The equation of state of the extended Hubbard model on the kagome strip

Spin-½ electrons move on an infinite one-dimensional lattice with sites A, B, C, D and E in each cell. Each cell's bonds, with the far end's cell offset in brackets, are of three types:
  α (spokes): A–B, A–C, A–D, A–E, with t = 1
  β (edges): B–D, C–E, with t = 1.5
  γ (edges): D–B(1), E–C(1), with t = 1.5
Coordination numbers are 4 for A, and 3 for B, C, D and E.

  H = Σ_bonds [−t T_ij + V n_i n_j] + Σ_sites U d_i,

with T_ij = Σ_σ (c†_iσ c_jσ + h.c.), n_i = n_i↑ + n_i↓ and d_i = n_i↑ n_i↓. Here V = 0.5 and U = 4. Let e(n) be the ground-state energy per site at n electrons per site. What do bounds on it prove about the chemical potential, the charge gap at n = 8/5 and phase separation?

Bounds are rounded outwards (lower ones down, upper ones up), and the lines' intercepts down; a tiny safety margin can shift even round values. Percentages come from the printed numbers.

Lower bounds come from Anderson's argument. In a symmetry-averaged state equivalent terms have equal means, so one cell of H − μ Σ n_i has the same mean as any cluster operator h with the same total coefficient for each type of term. That mean is at least the lowest level of h over all particle numbers. The equivalent sites are B ~ C ~ D ~ E. The coefficients are optimized on the sites A0 B0 D0 B1, and then on D0 E0 A1 B1 C1 D1 E1 B2, there with T_ij and S_i·S_j allowed on further pairs (S_i the spin at i), in 19 s a point. Sites are named by position, so B1 is site B of cell 1. Upper bounds are from matrix-product states of bond dimension up to 56. The gap between the two is given relative to the energy that the upper bound gains over uncorrelated sites, filled at random so as to minimize just the on-site terms.

At n = 8/5, with sites numbered from 1 as listed, the coefficients on four sites, at μ = 8.66, round to
  h = −1.68 T_12 − 2.32 T_13 − 3 T_23 − 3 T_34 + 4 d_1 + 1.44 d_2 + 7.99 d_3 + 6.57 d_4 + 0.68 n_1 n_2 + 1.32 n_1 n_3 + n_2 n_3 + n_3 n_4 − 8.66 n_1 − 6.35 n_2 − 18.28 n_3 − 10.01 n_4.
With 0, 1, 2, … electrons the lowest levels are about 0.00, −20.41, −35.73, −43.59, −49.31, −51.85, −52.576, −52.573, −50.60. The proved minimum gives e ≥ [−52.5756 + 8.66 × 8]/5 ≥ 3.340. A separate certificate, not shown, has less rounded coefficients, and its own minimum over all particle numbers gives 3.341.

The table's other lower bounds, including all those on 8 sites, come from separate certificates that are not shown. Unless stated otherwise, what follows uses the better lower bound in each row. Each certificate holds at every density, as a line of slope μ below e(n).
n | lower bound, 4 sites | lower bound, 8 sites | upper bound | uncorrelated sites | gap | the better bound's line
1/5 | −0.801 | −0.765 | −0.707 | 0.032 | 7.8% | −0.066 − 3.497n
2/5 | −1.424 | −1.259 | −1.126 | 0.128 | 11% | −0.58 − 1.699n
3/5 | −1.679 | −1.425 | −1.287 | 0.288 | 8.8% | −1.488 + 0.104n
4/5 | −1.354 | −1.211 | −1.062 | 0.512 | 9.5% | −2.825 + 2.017n
1 | −0.686 | −0.572 | −0.365 | 0.800 | 18% | −4.666 + 4.094n
6/5 | 0.232 | 0.406 | 0.585 | 1.952 | 13% | −6.388 + 5.661n
7/5 | 1.693 | 1.736 | 1.849 | 3.168 | 8.6% | −8.718 + 7.467n
8/5 | 3.341 | 3.379 | 3.449 | 4.448 | 7.0% | −10.423 + 8.626n
9/5 | 5.199 | 5.199 | 5.242 | 5.792 | 7.8% | −12.801 + 10n
Exactly, e(0) = 0 and e(2) = 7.2.

Since e is convex, its slopes on either side of n lie between those of any chords to a lower and a higher density. The best chords give:
  n = 1/5: μ ≥ (−0.765 − 0)/0.2 ≥ −3.83 and μ ≤ (−1.126 + 0.765)/0.2 ≤ −1.80
  n = 2/5: μ ≥ (−1.259 + 0.707)/0.2 ≥ −2.76 and μ ≤ (−1.287 + 1.259)/0.2 ≤ −0.14
  n = 3/5: μ ≥ (−1.425 + 1.126)/0.2 ≥ −1.50 and μ ≤ (−1.062 + 1.425)/0.2 ≤ 1.82
  n = 4/5: μ ≥ (−1.211 + 1.287)/0.2 ≥ 0.38 and μ ≤ (−0.365 + 1.211)/0.2 ≤ 4.23
  n = 1: μ ≥ (−0.572 + 1.062)/0.2 ≥ 2.45 and μ ≤ (0.585 + 0.572)/0.2 ≤ 5.79
  n = 6/5: μ ≥ (0.406 + 0.365)/0.2 ≥ 3.85 and μ ≤ (1.849 − 0.406)/0.2 ≤ 7.22
  n = 7/5: μ ≥ (1.736 − 0.585)/0.2 ≥ 5.75 and μ ≤ (3.449 − 1.736)/0.2 ≤ 8.57
  n = 8/5: μ ≥ (3.379 − 1.849)/0.2 ≥ 7.65 and μ ≤ (5.242 − 3.379)/0.2 ≤ 9.32
  n = 9/5: μ ≥ (5.199 − 3.449)/0.2 ≥ 8.75 and μ ≤ (7.2 − 5.199)/0.2 ≤ 10.01
The charge gap at n = 8/5, the jump of the slope, is at most 9.32 − 7.65 = 1.67. Chords cannot show that it is positive.

If two densities coexist, e is linear between them. That rules out these pairs, and any that enclose them:
  0 and 2/5: mixed with weights 1/2 and 1/2, they have energy at least −0.630, but e(1/5) ≤ −0.707;
  1/5 and 3/5: mixed with weights 1/2 and 1/2, they have energy at least −1.095, but e(2/5) ≤ −1.126;
  2/5 and 4/5: mixed with weights 1/2 and 1/2, they have energy at least −1.235, but e(3/5) ≤ −1.287;
  3/5 and 1: mixed with weights 1/2 and 1/2, they have energy at least −0.999, but e(4/5) ≤ −1.062;
  4/5 and 7/5: mixed with weights 1/3 and 2/3, they have energy at least 0.753, but e(6/5) ≤ 0.585;
  6/5 and 8/5: mixed with weights 1/2 and 1/2, they have energy at least 1.892, but e(7/5) ≤ 1.849;
  7/5 and 9/5: mixed with weights 1/2 and 1/2, they have energy at least 3.467, but e(8/5) ≤ 3.449;
  8/5 and 2: mixed with weights 1/2 and 1/2, they have energy at least 5.289, but e(9/5) ≤ 5.242.

At a given μ the density minimizes e − μn. A line a + sn and a trial value Φ of e − μn then require a + (s − μ)n ≤ Φ.
  At μ = −1 the state with n = 2/5 reaches −0.726, so n ≥ (−0.726 + 0.066)/(−3.497 + 1) ≥ 0.26 and n ≤ (−0.726 + 1.488)/(0.104 + 1) ≤ 0.70.
  At μ = 2 the state with n = 4/5 reaches −2.662, so n ≥ (−2.662 + 1.488)/(0.104 − 2) ≥ 0.61 and n ≤ (−2.662 + 4.666)/(4.094 − 2) ≤ 0.96.
  At μ = 4.5 the state with n = 1 reaches −4.865, so n ≥ (−4.865 + 2.825)/(2.017 − 4.5) ≥ 0.82 and n ≤ (−4.865 + 8.718)/(7.467 − 4.5) ≤ 1.30.
  At μ = 7.5 the state with n = 7/5 reaches −8.651, so n ≥ (−8.651 + 6.388)/(5.661 − 7.5) ≥ 1.23 and n ≤ (−8.651 + 10.423)/(8.626 − 7.5) ≤ 1.58.